Bottom of the lowest band, from local energies, in a hexagonal lattice with space group P6₃mc

A particle in the infinite continuum has H = −∇² + V, where

V = C₁ − C₂
C₁ = [sin x − sin y − sin(x − y)] cos z
C₂ = sin 2z

The coordinates are the phases bᵢ·r of the cell's reciprocal basis, so ∇² = ∂x² + ∂x∂y + ∂y² + 1.5∂z², with energies in units of ħ²b₁²/2m. Reciprocal vectors G = (h, j, l) have integer entries, and |G|² = h² + hj + j² + 1.5l². Bound the least energy E₀, which is measured from V's mean.

Bounds are rounded outwards (lower ones down, upper ones up). Percentages come from the printed numbers.

Term by term V ≥ −(1×3 + 1×1) = −4, and subdividing the cell proves V ≥ v = −3.13. To improve on E₀ ≥ −3.13, write H = (∇ + ∇S)†·(∇ + ∇S) + ε, with S real and periodic. Here ε = V + ∇²S − |∇S|² is the local energy of exp(−S). The first term is nonnegative and annihilates exp(−S), so min ε ≤ E₀ ≤ max ε (Barta).

Build S from C₁ and C₂. Each symmetrized wave C below has −∇²C = tC, so its coefficient in ∇Cᵢ·∇Cⱼ is that in CᵢCⱼ times (tᵢ + tⱼ − t)/2.

wave | t | size at most
C₁ | 2.5 | 3
C₂ | 6 | 1
C₃ = cos x + cos y + cos(x − y) | 1 | 3
C₄ = [sin x − sin y − sin(x − y)] sin z | 2.5 | 3
C₅ = cos(2x − y) + cos(x − 2y) + cos(x + y) | 3 | 3
C₆ = cos 2x + cos 2y + cos(2x − 2y) | 4 | 3
C₇ = cos 2z | 6 | 1
C₈ = [cos x + cos y + cos(x − y)] cos 2z | 7 | 3
C₉ = [cos(2x − y) + cos(x − 2y) + cos(x + y)] cos 2z | 9 | 3
C₁₀ = [cos 2x + cos 2y + cos(2x − 2y)] cos 2z | 10 | 3
C₁₁ = [sin x − sin y − sin(x − y)] sin 3z | 14.5 | 3
C₁₂ = cos 4z | 24 | 1

C₁² = 3/4 − (1/2) C₃ + (1/2) C₅ − (1/4) C₆ + (3/4) C₇ − (1/2) C₈ + (1/2) C₉ − (1/4) C₁₀, so |∇C₁|² = 15/8 − C₃ + (1/2) C₅ − (1/8) C₆ − (3/8) C₇ + (1/2) C₈ − C₉ + (5/8) C₁₀
C₁C₂ = (1/2) C₄ + (1/2) C₁₁, so ∇C₁·∇C₂ = (3/2) C₄ − (3/2) C₁₁
C₂² = 1/2 − (1/2) C₁₂, so |∇C₂|² = 3 + 3 C₁₂

For S = s₁C₁ + s₂C₂, ε has mean −1.875 s₁² − 3 s₂², and its terms include C₁ times 1 − 2.5 s₁ and C₂ times −1 − 6 s₂.

The coefficients 0.4 and −1/6 would make ∇²S cancel V. Tuned for a term-by-term estimate, S = 0.17 C₁ − 0.16 C₂ gives
ε = −0.1309875 + 0.575 C₁ − 0.04 C₂ + 0.0289 C₃ + 0.0816 C₄ − 0.01445 C₅ + 0.0036125 C₆ + 0.0108375 C₇ − 0.01445 C₈ + 0.0289 C₉ − 0.0180625 C₁₀ − 0.0816 C₁₁ − 0.0768 C₁₂.
The waves add up to at most 2.6674 in size, so E₀ ≥ −2.799.

Tuned for the true minimum, S = 0.22 C₁ − 0.15 C₂ gives
ε = −0.15825 + 0.45 C₁ − 0.1 C₂ + 0.0484 C₃ + 0.099 C₄ − 0.0242 C₅ + 0.00605 C₆ + 0.01815 C₇ − 0.0242 C₈ + 0.0484 C₉ − 0.03025 C₁₀ − 0.099 C₁₁ − 0.0675 C₁₂.
Subdivision proves −1.348 ≤ ε ≤ 1.17 everywhere.

Since min ε is concave in S, it can be maximized numerically, and then proved by subdivision. The listed waves join S in order of their terms' sizes in the last ε above. The shortfall is measured from the upper end of −0.445 ≤ E₀ ≤ −0.444, which Ritz's method and a Schur complement give in 597 fully symmetric functions (the ground state is positive, so it has that symmetry).

waves in S | rounded coefficients of C₁, C₂ | E₀ ≥ | relative shortfall | time
C₁ and C₂ | 0.21, −0.14 | −1.336 | 201% | 54 ms
+ C₄, C₁₁ | 0.28, −0.11 | −0.983 | 121% | 0.2 s
+ C₃, C₉, C₁₀ | 0.33, −0.12 | −0.731 | 65% | 0.4 s
+ C₅, C₆, C₇, C₈, C₁₂ | 0.32, −0.15 | −0.630 | 42% | 0.6 s
+ 12 more from the previous row's ε | 0.35, −0.15 | −0.547 | 23% | 0.96 s

Add one wave to C₁ and C₂ and optimize again, for six of the ten others. C₃ with a rounded coefficient of 0.22 gives E₀ ≥ −1.018 (removing 36% of the shortfall), C₄ with 0.076 gives −0.997 (38%), C₅ with −0.058 gives −0.956 (43%), C₉ with 0.024 gives −1.130 (23%), C₁₀ with −0.022 gives −1.210 (14%) and C₁₁ with −0.0090 gives −1.177 (18%).

Second-order perturbation theory gives −1²×(3/4)/2.5 − 1²×(1/2)/6 ≈ −0.3833, which is provably too high, by about 14% of |E₀|.